# Selected configuration interaction with a rigorous bound on everything left out: 4 electrons in 5 orbitals of borirene with its B–H4 bond stretched to 1.65 Å

Borirene (C₂H₃B, SMILES B1C=C1, with its heavy atoms numbered from the left), with its B–H4 bond stretched from 1.15 to 1.65 Å. Bond lengths in Å: B–C2, B–C3 1.48; C2–C3 1.35. We keep 4 electrons in 5 localized RHF/cc-pVDZ orbitals, and freeze the other 16. Filled in the mean field: 1 = π(B–C2–C3), 2 = σ(B–H4). Empty: 3 = σ*(B–H4), 4 = p(B), 5 = π*(C2–C3). The exchange integrals (pq|pq) listed below are rounded up, to keep the repulsion positive.

H = Σ h_pq E_pq + ½ Σ (pq|rs) (E_pq E_rs − δ_qr E_ps), where E_pq = a†_p↑ a_q↑ + a†_p↓ a_q↓. It is defined by these rounded integrals, in millihartree, with h_pq = h_qp and (pq|rs) = (qp|rs) = (rs|pq). Any others are zero.
h11 = −1318, h22 = −1441, h33 = −1050, h44 = −1076, h55 = −937, h14 = −67, h23 = −71
(11|11) = 428, (11|22) = 228, (11|33) = 249, (11|44) = 356, (11|55) = 440, (22|22) = 520, (22|33) = 517, (22|44) = 344, (22|55) = 203, (33|33) = 551, (33|44) = 372, (33|55) = 221, (44|44) = 445, (44|55) = 331, (55|55) = 499
(12|12) = 4, (13|13) = 4, (14|14) = 61, (15|15) = 115, (23|23) = 144, (24|24) = 30, (34|34) = 30, (45|45) = 39
(11|14) = −38, (11|23) = 52, (22|14) = 57, (22|23) = −29, (33|14) = 62, (33|23) = −25, (44|14) = 50, (44|23) = 90, (55|14) = −74, (55|23) = 42
(12|13) = 3, (12|24) = 9, (12|34) = 9, (13|24) = 8, (13|34) = 9, (14|23) = 21, (15|45) = −63, (24|34) = 28

Proved bounds are rounded outwards, and the gaps between them come from the printed numbers. Means, estimates and other approximate numbers below are rounded one at a time, so a list of them can miss its exact total in the last digit, and one that shows as zero may just be small.

Let E be the lowest energy of 4 electrons with total spin 0. Diagonalizing H among a few configurations gives an upper bound, and second-order perturbation theory estimates what the others add. The aim is to turn that estimate into a lower bound, without using any matrix element between two of the others. Write n1 = E_11, T12 = E_12 + E_21 and so on.

## A cheap bound that depends only on the occupations

Let δn = n − (2, 2, 0, 0, 0), and let X_pq be δn_p for p = q and T_pq for p < q. Let W = ½ Σ (pq|rs) X_pq X_rs, summed over p ≤ q and r ≤ s. Then H − W is a one-electron operator, which is h plus the mean field's Hartree potential, less its Hartree energy and the self-interaction ½ Σ (pr|rq) E_pq:
H − W = −4020 − 312 δn1 − 294 δn2 + 117.5 δn3 + 21.5 δn4 + 22.5 δn5 − 12.5 T14 − 13.5 T23
Completing the square on each T in W leaves a screened repulsion between the δn alone. Rounded, with its diagonal lowered until an exact Cholesky factorization shows that W − W′ is a sum of squares, it is
W′ = 186 δn1² + 224 δn2² + 235.5 δn3² + 182 δn4² + 187.5 δn5² + 287 δn1 δn2 + 310 δn1 δn3 + 353 δn1 δn4 + 362 δn1 δn5 + 443 δn2 δn3 + 323 δn2 δn4 + 296 δn2 δn5 + 346 δn3 δn4 + 319 δn3 δn5 + 356 δn4 δn5
Squaring a_p ± a_q and its adjoint shows that ±T_pq is at most n_p + n_q, at most 4 − n_p − n_q, and so at most 2. Bound each T in H − W by the first of these if the mean field puts fewer than two electrons in p and q, by the second if it puts more, and otherwise by 2. Then H ≥ M, where
M = −4072 − 312 δn1 − 294 δn2 + 117.5 δn3 + 21.5 δn4 + 22.5 δn5 + W′

From here on, write the occupations in a row, and measure energies from that of the mean-field determinant 22000, which is −3666. M is −406 there, so it is a poor bound by itself. But it is positive for most occupations, and only four of the 45 ways to occupy the orbitals with this spin have M ≤ 0:
22000: −406, 21010: −7.5, 12010: −57.5, 12001: −60

## Completing the square on the coupling

Let P project on some chosen occupations, with all their spin couplings, and Q on the rest. Take an energy L below the M of all the rest, and let D = Q (M − L) Q and C = Q H P. Then
H − L = (D + C)† D⁻¹ (D + C) + Q (H − M) Q + [P (H − L) P − C† D⁻¹ C].
The first two terms are nonnegative, so E ≥ L whenever the small matrix in brackets is. That matrix is second-order perturbation theory, with M in its denominators in place of the true energies. In each round below, the matrix in brackets was checked to be positive in exact arithmetic, and the upper bound, which is the lowest eigenvalue of PHP rounded up, was checked too. We stop if the two bounds differ by less than 1 millihartree plus 12% of the upper bound's size. Start with P as the occupations just listed.

## Round 1

P has four states. The upper bound is 0.0, and the highest L that works is −83.9. The lowest eigenvector x of the matrix in brackets has its main weights of about 1.00 on 22000.
For the main occupations outside P, the table shows the length v of the part of Hx that has them, the mean energy H̄ of that part, and how much it lowers the energy of x in perturbation theory and in the bound. The table has up to ten of them, those for which its last column is largest.

| occupations | v | H̄ | M | v²/(H̄ − L) | v²/(M − L) |
| --- | --- | --- | --- | --- | --- |
| 21100 | 1.1 | 574 | 22 | 0.0 | 0.0 |
| 20200 | 144.0 | 897 | 483 | 21.1 | 36.6 |
| 20020 | 30.1 | 1053 | 557 | 0.8 | 1.4 |
| 11110 | 36.3 | 970 | 370.5 | 1.3 | 2.9 |
| 10210 | 1.3 | 1348 | 831.5 | 0.0 | 0.0 |
| 02200 | 3.9 | 1535 | 899 | 0.0 | 0.0 |
| 02020 | 59.9 | 913 | 321 | 3.6 | 8.9 |
| 02002 | 115.8 | 741 | 309 | 16.3 | 34.1 |
| 01120 | 0.3 | 1501 | 749 | 0.0 | 0.0 |

Summed over everything outside P, with unrounded values, the energy of x is lowered by about 43.0 in perturbation theory and by 83.9 in the bound.
In the table, the difference is largest for 20200, 02020 and 02002, so move those into P.

## Round 2

P has seven states. The upper bound is −42.2, and the highest L that works is −47.0. The lowest eigenvector x of the matrix in brackets has its main weights of about 0.95 on 22000, 0.02 on 20200 and 0.02 on 02002.

Summed over everything outside P, with unrounded values, the energy of x is lowered by about 2.6 in perturbation theory and by 4.8 in the bound.
The two bounds are now close, so stop here.

## Result

So −3713.0 ≤ E ≤ −3708.2 is proved for this Hamiltonian. The window is 4.8 millihartree wide, against the 42.2 by which the upper bound lies below the mean-field determinant. Diagonalizing in floating point gives E ≈ −3711.0, which isn't part of the proof.

# The same method for 6 electrons in 5 orbitals of carbonyl ylide with the three bonds at C3 in one plane

Carbonyl ylide (C₂H₄O, SMILES C=[O+][CH2-], with its heavy atoms numbered from the left), with the three bonds at C3 in one plane. Bond lengths in Å: C1–O, O–C3 1.29; C3–H7 1.07. We keep 6 electrons in 5 localized RHF/cc-pVDZ orbitals, and freeze the other 18. Filled in the mean field: 1 = σ(C3–H7), 2 = π(C1–O–C3), 3 = p(C1) − p(C3). Empty: 4 = π*(C1–O–C3), 5 = σ*(C3–H7). The exchange integrals (pq|pq) listed below are rounded up, to keep the repulsion positive.

H = Σ h_pq E_pq + ½ Σ (pq|rs) (E_pq E_rs − δ_qr E_ps), where E_pq = a†_p↑ a_q↑ + a†_p↓ a_q↓. It is defined by these rounded integrals, in millihartree, with h_pq = h_qp and (pq|rs) = (qp|rs) = (rs|pq). Any others are zero.
h11 = −2649, h22 = −2497, h33 = −1905, h44 = −1942, h55 = −1724, h15 = −224, h23 = 152, h24 = 158, h34 = 248
(11|11) = 712, (11|22) = 301, (11|33) = 328, (11|44) = 334, (11|55) = 647, (22|22) = 597, (22|33) = 356, (22|44) = 470, (22|55) = 303, (33|33) = 373, (33|44) = 383, (33|55) = 323, (44|44) = 447, (44|55) = 332, (55|55) = 643
(12|12) = 6, (13|13) = 23, (14|14) = 19, (15|15) = 153, (23|23) = 55, (24|24) = 116, (25|25) = 4, (34|34) = 132, (35|35) = 14, (45|45) = 13
(11|15) = 13, (11|23) = −81, (11|24) = 18, (11|34) = −134, (22|15) = 53, (22|24) = −147, (33|15) = 61, (33|24) = 21, (44|15) = 68, (44|24) = −52, (55|15) = −2, (55|23) = −78, (55|24) = 16, (55|34) = −128
(12|13) = −10, (12|14) = 9, (12|25) = 4, (12|35) = −7, (12|45) = 7, (13|14) = −20, (13|25) = −7, (13|35) = 14, (13|45) = −14, (14|25) = 6, (14|35) = −13, (14|45) = 13, (15|23) = −23, (15|24) = 9, (15|34) = −38, (23|34) = 80, (25|35) = −6, (25|45) = 6, (35|45) = −13

Let E be the lowest energy of 6 electrons with total spin 0.

## A cheap bound that depends only on the occupations

Let δn = n − (2, 2, 2, 0, 0), and let X_pq be δn_p for p = q and T_pq for p < q. Let W = ½ Σ (pq|rs) X_pq X_rs, summed over p ≤ q and r ≤ s. Then H − W is a one-electron operator, which is h plus the mean field's Hartree potential, less its Hartree energy and the self-interaction ½ Σ (pr|rq) E_pq:
H − W = −9086 − 423.5 δn1 − 378 δn2 − 89.5 δn3 + 68.5 δn4 + 408.5 δn5 + 9 T15 − 2 T23 − 6 T24 − 3.5 T34
Completing the square on each T in W leaves a screened repulsion between the δn alone. Rounded, with its diagonal lowered until an exact Cholesky factorization shows that W − W′ is a sum of squares, it is
W′ = 283.5 δn1² + 190 δn2² + 171.5 δn3² + 193 δn4² + 252 δn5² + 336 δn1 δn2 + 336 δn1 δn3 + 356 δn1 δn4 + 507 δn1 δn5 + 356 δn2 δn3 + 371 δn2 δn4 + 342 δn2 δn5 + 362 δn3 δn4 + 337 δn3 δn5 + 360 δn4 δn5
Squaring a_p ± a_q and its adjoint shows that ±T_pq is at most n_p + n_q, at most 4 − n_p − n_q, and so at most 2. Bound each T in H − W by the first of these if the mean field puts fewer than two electrons in p and q, by the second if it puts more, and otherwise by 2. Then H ≥ M, where
M = −9123 − 423.5 δn1 − 376 δn2 − 87.5 δn3 + 68.5 δn4 + 408.5 δn5 + W′

From here on, write the occupations in a row, and measure energies from that of the mean-field determinant 22200, which is −8648. M is −475 there, so it is a poor bound by itself. But it is positive for most occupations, and only four of the 45 ways to occupy the orbitals with this spin have M ≤ 0:
22200: −475, 22110: −316.5, 22020: −153, 21210: −18.5

## Completing the square on the coupling

In each round below, the matrix in brackets was checked to be positive in exact arithmetic, and the upper bound, which is the lowest eigenvalue of PHP rounded up, was checked too. Start with P as the occupations just listed.

## Round 1

P has four states. The upper bound is −44.6, and the highest L that works is −81.1. The lowest eigenvector x of the matrix in brackets has its main weights of about 0.93 on 22200 and 0.07 on 22020.

| occupations | v | H̄ | M | v²/(H̄ − L) | v²/(M − L) |
| --- | --- | --- | --- | --- | --- |
| 22002 | 10.0 | 1538 | 863 | 0.1 | 0.1 |
| 21102 | 8.0 | 2011 | 1173 | 0.0 | 0.1 |
| 20220 | 95.3 | 1020 | 462 | 8.2 | 16.7 |
| 12111 | 52.7 | 1166 | 547 | 2.2 | 4.4 |
| 12021 | 5.4 | 1387 | 713.5 | 0.0 | 0.0 |
| 11211 | 15.1 | 1375 | 840 | 0.2 | 0.2 |
| 11121 | 10.4 | 1593 | 1010.5 | 0.1 | 0.1 |
| 02220 | 12.4 | 1607 | 991 | 0.1 | 0.1 |
| 02202 | 147.4 | 1791 | 1303 | 11.6 | 15.7 |
| 02022 | 40.9 | 2163 | 1637 | 0.7 | 1.0 |

Summed over everything outside P, with unrounded values, the energy of x is lowered by about 23.3 in perturbation theory and by 38.5 in the bound.
In the table, the difference is largest for 20220, 12111 and 02202, so move those into P.

## Round 2

P has eight states. The upper bound is −65.2, and the highest L that works is −68.3. The lowest eigenvector x of the matrix in brackets has its main weights of about 0.89 on 22200 and 0.09 on 22020.

Summed over everything outside P, with unrounded values, the energy of x is lowered by about 2.2 in perturbation theory and by 3.1 in the bound.
The two bounds are now close, so stop here.

## Result

So −8716.3 ≤ E ≤ −8713.2 is proved for this Hamiltonian. The window is 3.1 millihartree wide, against the 65.2 by which the upper bound lies below the mean-field determinant. Diagonalizing in floating point gives E ≈ −8715.4, which isn't part of the proof.

# The same method for 4 electrons in 5 orbitals of borirene with its B–H4 bond stretched to 2.00 Å

Borirene (C₂H₃B, SMILES B1C=C1, with its heavy atoms numbered from the left), with its B–H4 bond stretched from 1.15 to 2.00 Å. Bond lengths in Å: B–C2, B–C3 1.48; C2–C3 1.35. We keep 4 electrons in 5 localized RHF/cc-pVDZ orbitals, and freeze the other 16. Filled in the mean field: 1 = π(B–C2–C3), 2 = σ(B–H4). Empty: 3 = σ*(B–H4), 4 = p(B), 5 = π*(C2–C3). The exchange integrals (pq|pq) listed below are rounded up, to keep the repulsion positive.

H = Σ h_pq E_pq + ½ Σ (pq|rs) (E_pq E_rs − δ_qr E_ps), where E_pq = a†_p↑ a_q↑ + a†_p↓ a_q↓. It is defined by these rounded integrals, in millihartree, with h_pq = h_qp and (pq|rs) = (qp|rs) = (rs|pq). Any others are zero.
h11 = −1299, h22 = −1296, h33 = −1072, h44 = −1031, h55 = −923, h14 = −55, h23 = −80
(11|11) = 429, (11|22) = 214, (11|33) = 241, (11|44) = 357, (11|55) = 440, (22|22) = 464, (22|33) = 467, (22|44) = 314, (22|55) = 191, (33|33) = 504, (33|44) = 353, (33|55) = 215, (44|44) = 445, (44|55) = 331, (55|55) = 499
(12|12) = 3, (13|13) = 4, (14|14) = 62, (15|15) = 115, (23|23) = 146, (24|24) = 26, (34|34) = 30, (35|35) = 1, (45|45) = 39
(11|14) = −38, (11|23) = 57, (22|14) = 50, (22|23) = −31, (33|14) = 57, (33|23) = −15, (44|14) = 51, (44|23) = 98, (55|14) = −74, (55|23) = 46
(12|13) = 3, (12|24) = 7, (12|34) = 8, (13|24) = 7, (13|34) = 8, (14|23) = 22, (15|45) = −63, (24|34) = 26

Let E be the lowest energy of 4 electrons with total spin 0.

## A cheap bound that depends only on the occupations

Let δn = n − (2, 2, 0, 0, 0), and let X_pq be δn_p for p = q and T_pq for p < q. Let W = ½ Σ (pq|rs) X_pq X_rs, summed over p ≤ q and r ≤ s. Then H − W is a one-electron operator, which is h plus the mean field's Hartree potential, less its Hartree energy and the self-interaction ½ Σ (pr|rq) E_pq:
H − W = −3800 − 319.5 δn1 − 259.5 δn2 + 1.5 δn3 + 10 δn4 + 12 δn5 − 13.5 T14 − 19.5 T23
Completing the square on each T in W leaves a screened repulsion between the δn alone. Rounded, with its diagonal lowered until an exact Cholesky factorization shows that W − W′ is a sum of squares, it is
W′ = 184 δn1² + 202 δn2² + 220.5 δn3² + 177.5 δn4² + 185.5 δn5² + 270 δn1 δn2 + 294 δn1 δn3 + 348 δn1 δn4 + 358 δn1 δn5 + 409 δn2 δn3 + 301 δn2 δn4 + 276 δn2 δn5 + 326 δn3 δn4 + 301 δn3 δn5 + 350 δn4 δn5
Squaring a_p ± a_q and its adjoint shows that ±T_pq is at most n_p + n_q, at most 4 − n_p − n_q, and so at most 2. Bound each T in H − W by the first of these if the mean field puts fewer than two electrons in p and q, by the second if it puts more, and otherwise by 2. Then H ≥ M, where
M = −3866 − 319.5 δn1 − 259.5 δn2 + 1.5 δn3 + 10 δn4 + 12 δn5 + W′

From here on, write the occupations in a row, and measure energies from that of the mean-field determinant 22000, which is −3447. M is −419 there, so it is a poor bound by itself. But it is positive for most occupations, and only six of the 45 ways to occupy the orbitals with this spin have M ≤ 0:
22000: −419, 21100: −144.5, 21010: −71, 21001: −36, 12010: −76, 12001: −76

## Completing the square on the coupling

In each round below, the matrix in brackets was checked to be positive in exact arithmetic, and the upper bound, which is the lowest eigenvalue of PHP rounded up, was checked too. Start with P as the occupations just listed.

## Round 1

P has six states. The upper bound is 0.0, and the highest L that works is −123.6. The lowest eigenvector x of the matrix in brackets has its main weights of about 1.00 on 22000.

| occupations | v | H̄ | M | v²/(H̄ − L) | v²/(M − L) |
| --- | --- | --- | --- | --- | --- |
| 20200 | 146.6 | 594 | 157 | 29.9 | 76.6 |
| 20020 | 27.1 | 965 | 434 | 0.7 | 1.3 |
| 11110 | 39.0 | 839 | 199.5 | 1.6 | 4.7 |
| 10210 | 0.6 | 1050 | 502 | 0.0 | 0.0 |
| 02200 | 3.8 | 1255 | 665 | 0.0 | 0.0 |
| 02020 | 61.6 | 906 | 294 | 3.7 | 9.1 |
| 02002 | 115.2 | 736 | 290 | 15.4 | 32.1 |
| 01120 | 1.6 | 1353 | 570.5 | 0.0 | 0.0 |
| 01102 | 3.2 | 1156 | 566.5 | 0.0 | 0.0 |

Summed over everything outside P, with unrounded values, the energy of x is lowered by about 51.3 in perturbation theory and by 123.8 in the bound.
In the table, the difference is largest for 20200 and 02002, so move those into P.

## Round 2

P has eight states. The upper bound is −50.3, and the highest L that works is −65.6. The lowest eigenvector x of the matrix in brackets has its main weights of about 0.93 on 22000, 0.05 on 20200 and 0.02 on 02002.

| occupations | v | H̄ | M | v²/(H̄ − L) | v²/(M − L) |
| --- | --- | --- | --- | --- | --- |
| 20020 | 18.9 | 965 | 434 | 0.3 | 0.7 |
| 11110 | 33.1 | 796 | 199.5 | 1.3 | 4.1 |
| 10012 | 1.4 | 1577 | 835 | 0.0 | 0.0 |
| 02200 | 3.3 | 1255 | 665 | 0.0 | 0.0 |
| 02020 | 58.0 | 906 | 294 | 3.5 | 9.4 |
| 01120 | 2.0 | 1353 | 570.5 | 0.0 | 0.0 |
| 01102 | 5.5 | 1156 | 566.5 | 0.0 | 0.0 |
| 00220 | 13.5 | 1542 | 874 | 0.1 | 0.2 |
| 00202 | 45.0 | 1318 | 870 | 1.5 | 2.2 |
| 00022 | 3.6 | 1729 | 1127 | 0.0 | 0.0 |

Summed over everything outside P, with unrounded values, the energy of x is lowered by about 6.7 in perturbation theory and by 16.6 in the bound.
In the table, the difference is largest for 11110 and 02020, so move those into P.

## Round 3

P has eleven states. The upper bound is −54.2, and the highest L that works is −58.2. The lowest eigenvector x of the matrix in brackets has its main weights of about 0.92 on 22000, 0.05 on 20200 and 0.02 on 02002.

Summed over everything outside P, with unrounded values, the energy of x is lowered by about 2.5 in perturbation theory and by 4.1 in the bound.
The two bounds are now close, so stop here.

## Result

So −3505.2 ≤ E ≤ −3501.2 is proved for this Hamiltonian. The window is 4.0 millihartree wide, against the 54.2 by which the upper bound lies below the mean-field determinant. Diagonalizing in floating point gives E ≈ −3503.6, which isn't part of the proof.

# The same method for 4 electrons in 6 orbitals of the cation B[C+]=S

The cation CH₂BS⁺ (SMILES B[C+]=S). Bond lengths in Å: C–S 1.51. We keep 4 electrons in 6 localized RHF/cc-pVDZ orbitals, and freeze the other 24. Filled in the mean field: 1 = sp(S), 2 = π(C–S). Empty: 3 = π*(C–S), 4 = p(B), 5 = outer d(S), 6 = outer hybrid(S). Outer orbitals lie beyond the valence shells. The exchange integrals (pq|pq) listed below are rounded up, to keep the repulsion positive.

H = Σ h_pq E_pq + ½ Σ (pq|rs) (E_pq E_rs − δ_qr E_ps), where E_pq = a†_p↑ a_q↑ + a†_p↓ a_q↓. It is defined by these rounded integrals, in units of 5 millihartree, with h_pq = h_qp and (pq|rs) = (qp|rs) = (rs|pq). Any others are zero.
h11 = −461, h22 = −374, h33 = −312, h44 = −166, h55 = −220, h66 = −215, h15 = −10, h16 = 41, h23 = 31, h24 = 19, h34 = −25, h56 = −10
(11|11) = 117, (11|22) = 75, (11|33) = 73, (11|44) = 31, (11|55) = 95, (11|66) = 94, (22|22) = 86, (22|33) = 85, (22|44) = 45, (22|55) = 82, (22|66) = 64, (33|33) = 93, (33|44) = 49, (33|55) = 78, (33|66) = 63, (44|44) = 97, (44|55) = 36, (44|66) = 30, (55|55) = 97, (55|66) = 78, (66|66) = 81
(12|12) = 9, (13|13) = 10, (14|14) = 1, (15|15) = 9, (16|16) = 16, (23|23) = 25, (24|24) = 3, (25|25) = 12, (26|26) = 4, (34|34) = 2, (35|35) = 9, (36|36) = 3, (45|45) = 1, (46|46) = 1, (56|56) = 3
(11|15) = 4, (11|16) = −25, (11|23) = −21, (11|24) = −7, (11|34) = 3, (11|56) = 1, (22|15) = 7, (22|16) = −7, (22|23) = 3, (22|24) = −7, (22|34) = −1, (22|56) = 5, (33|15) = 6, (33|16) = −8, (33|23) = 11, (33|24) = −6, (33|34) = −2, (33|56) = 4, (44|15) = 1, (44|16) = −1, (44|23) = 12, (44|24) = 7, (44|34) = −3, (44|56) = 2, (55|15) = 8, (55|16) = −12, (55|23) = −15, (55|24) = −7, (55|34) = 2, (55|56) = 4, (66|15) = 2, (66|16) = −15, (66|23) = −15, (66|24) = −5, (66|34) = 2
(12|13) = −9, (12|14) = −1, (12|25) = 8, (12|26) = 2, (12|35) = −7, (12|36) = −1, (12|45) = −1, (13|14) = 1, (13|25) = −9, (13|26) = −2, (13|35) = 7, (13|36) = 1, (13|45) = 1, (14|25) = −1, (14|35) = 1, (15|16) = −1, (15|23) = −5, (15|24) = −1, (15|34) = 1, (15|56) = 2, (16|23) = 5, (16|24) = 1, (16|34) = −1, (23|24) = 1, (23|34) = −4, (24|56) = −1, (25|26) = 4, (25|35) = −7, (25|36) = −2, (25|45) = −2, (25|46) = −1, (26|35) = −2, (26|36) = −2, (26|45) = −1, (26|46) = −1, (35|36) = 1, (35|45) = 1

Let E be the lowest energy of 4 electrons with total spin 0.

## A cheap bound that depends only on the occupations

Let δn = n − (2, 2, 0, 0, 0, 0), and let X_pq be δn_p for p = q and T_pq for p < q. Let W = ½ Σ (pq|rs) X_pq X_rs, summed over p ≤ q and r ≤ s. Then H − W is a one-electron operator, which is h plus the mean field's Hartree potential, less its Hartree energy and the self-interaction ½ Σ (pr|rq) E_pq:
H − W = −1265 − 158 δn1 − 121.5 δn2 − 67 δn3 − 66.5 δn4 + 68.5 δn5 + 47 δn6 − 1.5 T15 − 5.5 T16 − 3 T23 − 5 T24 − 20 T34 − 2 T56
Completing the square on each T in W leaves a screened repulsion between the δn alone. Rounded, with its diagonal lowered until an exact Cholesky factorization shows that W − W′ is a sum of squares, it is
W′ = 29.5 δn1² + 29.5 δn2² + 31 δn3² + 31.5 δn4² + 33 δn5² + 27.5 δn6² + 57 δn1 δn2 + 59 δn1 δn3 + 49 δn1 δn4 + 61 δn1 δn5 + 58 δn1 δn6 + 60 δn2 δn3 + 51 δn2 δn4 + 62 δn2 δn5 + 53 δn2 δn6 + 50 δn3 δn4 + 63 δn3 δn5 + 56 δn3 δn6 + 50 δn4 δn5 + 45 δn4 δn6 + 55 δn5 δn6
Squaring a_p ± a_q and its adjoint shows that ±T_pq is at most n_p + n_q, at most 4 − n_p − n_q, and so at most 2. Bound each T in H − W by the first of these if the mean field puts fewer than two electrons in p and q, by the second if it puts more, and otherwise by 2. Then H ≥ M, where
M = −1295 − 158 δn1 − 121.5 δn2 − 87 δn3 − 86.5 δn4 + 66.5 δn5 + 45 δn6 + W′

From here on, write the occupations in a row, and measure energies from that of the mean-field determinant 220000, which is −1185. M is −110 there, so it is a poor bound by itself. But it is positive for most occupations, and only nine of the 90 ways to occupy the orbitals with this spin have M ≤ 0:
220000: −110, 211000: −75, 210100: −65, 202000: −39, 201100: −32, 200200: 0, 121000: −37.5, 120100: −26.5, 112000: −2.5

## Completing the square on the coupling

In each round below, the matrix in brackets was checked to be positive in exact arithmetic, and the upper bound, which is the lowest eigenvalue of PHP rounded up, was checked too. Start with P as the occupations just listed.

## Round 1

P has nine states. The upper bound is −5.43, and the highest L that works is −12.15. The lowest eigenvector x of the matrix in brackets has its main weights of about 0.06 on 121000, 0.68 on 120100 and 0.26 on 112000.
So L is now limited by a state that is unlike the mean field. What lowers it most is its coupling to 111100, whose M is 17.65 above L.

| occupations | v | H̄ | M | v²/(H̄ − L) | v²/(M − L) |
| --- | --- | --- | --- | --- | --- |
| 210010 | 7.05 | 202.0 | 78.5 | 0.23 | 0.55 |
| 200110 | 6.61 | 273.0 | 119.5 | 0.15 | 0.33 |
| 111100 | 49.74 | 235.2 | 5.5 | 10.00 | 140.17 |
| 110200 | 10.54 | 347.0 | 38.5 | 0.31 | 2.19 |
| 102100 | 21.93 | 291.0 | 38.5 | 1.59 | 9.50 |
| 100120 | 9.91 | 499.0 | 341.5 | 0.19 | 0.28 |
| 020101 | 19.57 | 384.0 | 172.5 | 0.97 | 2.07 |
| 012001 | 7.52 | 401.0 | 198.5 | 0.14 | 0.27 |
| 011110 | 9.15 | 474.9 | 229.5 | 0.17 | 0.35 |
| 011101 | 7.77 | 468.3 | 205.5 | 0.13 | 0.28 |

Summed over everything outside P, with unrounded values, the energy of x is lowered by about 14.35 in perturbation theory and by 156.75 in the bound.
In the table, the difference is largest for 111100, so move that into P.

## Round 2

P has eleven states. The upper bound is −5.43, and the highest L that works is −11.16. The lowest eigenvector x of the matrix in brackets has its main weights of about 0.96 on 220000 and 0.04 on 202000.

| occupations | v | H̄ | M | v²/(H̄ − L) | v²/(M − L) |
| --- | --- | --- | --- | --- | --- |
| 200020 | 9.56 | 399.0 | 268 | 0.22 | 0.33 |
| 200011 | 5.10 | 379.0 | 248 | 0.07 | 0.10 |
| 200002 | 3.21 | 375.0 | 239 | 0.03 | 0.04 |
| 111010 | 17.66 | 291.9 | 150 | 1.03 | 1.94 |
| 111001 | 10.26 | 298.6 | 128 | 0.34 | 0.76 |
| 110110 | 2.44 | 325.9 | 157 | 0.02 | 0.04 |
| 022000 | 8.53 | 282.0 | 38 | 0.25 | 1.48 |
| 020020 | 8.82 | 484.0 | 345 | 0.16 | 0.22 |
| 020002 | 15.67 | 422.0 | 292 | 0.57 | 0.81 |
| 002002 | 3.04 | 551.0 | 367 | 0.02 | 0.02 |

Summed over everything outside P, with unrounded values, the energy of x is lowered by about 2.72 in perturbation theory and by 5.80 in the bound.
In the table, the difference is largest for 111010, 111001 and 022000, so move those into P.

## Round 3

P has 16 states. The upper bound is −7.02, and the highest L that works is −8.78. The lowest eigenvector x of the matrix in brackets has its main weights of about 0.95 on 220000 and 0.04 on 202000.

| occupations | v | H̄ | M | v²/(H̄ − L) | v²/(M − L) |
| --- | --- | --- | --- | --- | --- |
| 200020 | 9.47 | 399.0 | 268 | 0.22 | 0.32 |
| 200011 | 4.72 | 379.0 | 248 | 0.06 | 0.09 |
| 200002 | 3.10 | 375.0 | 239 | 0.03 | 0.04 |
| 110110 | 3.73 | 326.2 | 157 | 0.04 | 0.08 |
| 110101 | 2.29 | 317.5 | 137 | 0.02 | 0.04 |
| 021100 | 2.53 | 328.0 | 47 | 0.02 | 0.11 |
| 020020 | 9.20 | 484.0 | 345 | 0.17 | 0.24 |
| 020002 | 15.22 | 422.0 | 292 | 0.54 | 0.77 |
| 002020 | 3.15 | 605.0 | 412 | 0.02 | 0.02 |
| 002002 | 3.72 | 551.0 | 367 | 0.02 | 0.04 |

Summed over everything outside P, with unrounded values, the energy of x is lowered by about 1.14 in perturbation theory and by 1.77 in the bound.
In the table, the difference is largest for 200020, 021100, 020020 and 020002, so move those into P.

## Round 4

P has 20 states. The upper bound is −7.95, and the highest L that works is −8.32. The lowest eigenvector x of the matrix in brackets has its main weights of about 0.95 on 220000 and 0.04 on 202000.

Summed over everything outside P, with unrounded values, the energy of x is lowered by about 0.21 in perturbation theory and by 0.36 in the bound.
The two bounds are now close, so stop here.

## Result

So −1193.32 ≤ E ≤ −1192.95 is proved for this Hamiltonian. The window is 0.37 wide (about 1.9 millihartree), against the 7.95 by which the upper bound lies below the mean-field determinant. Diagonalizing in floating point gives E ≈ −1193.17, which isn't part of the proof.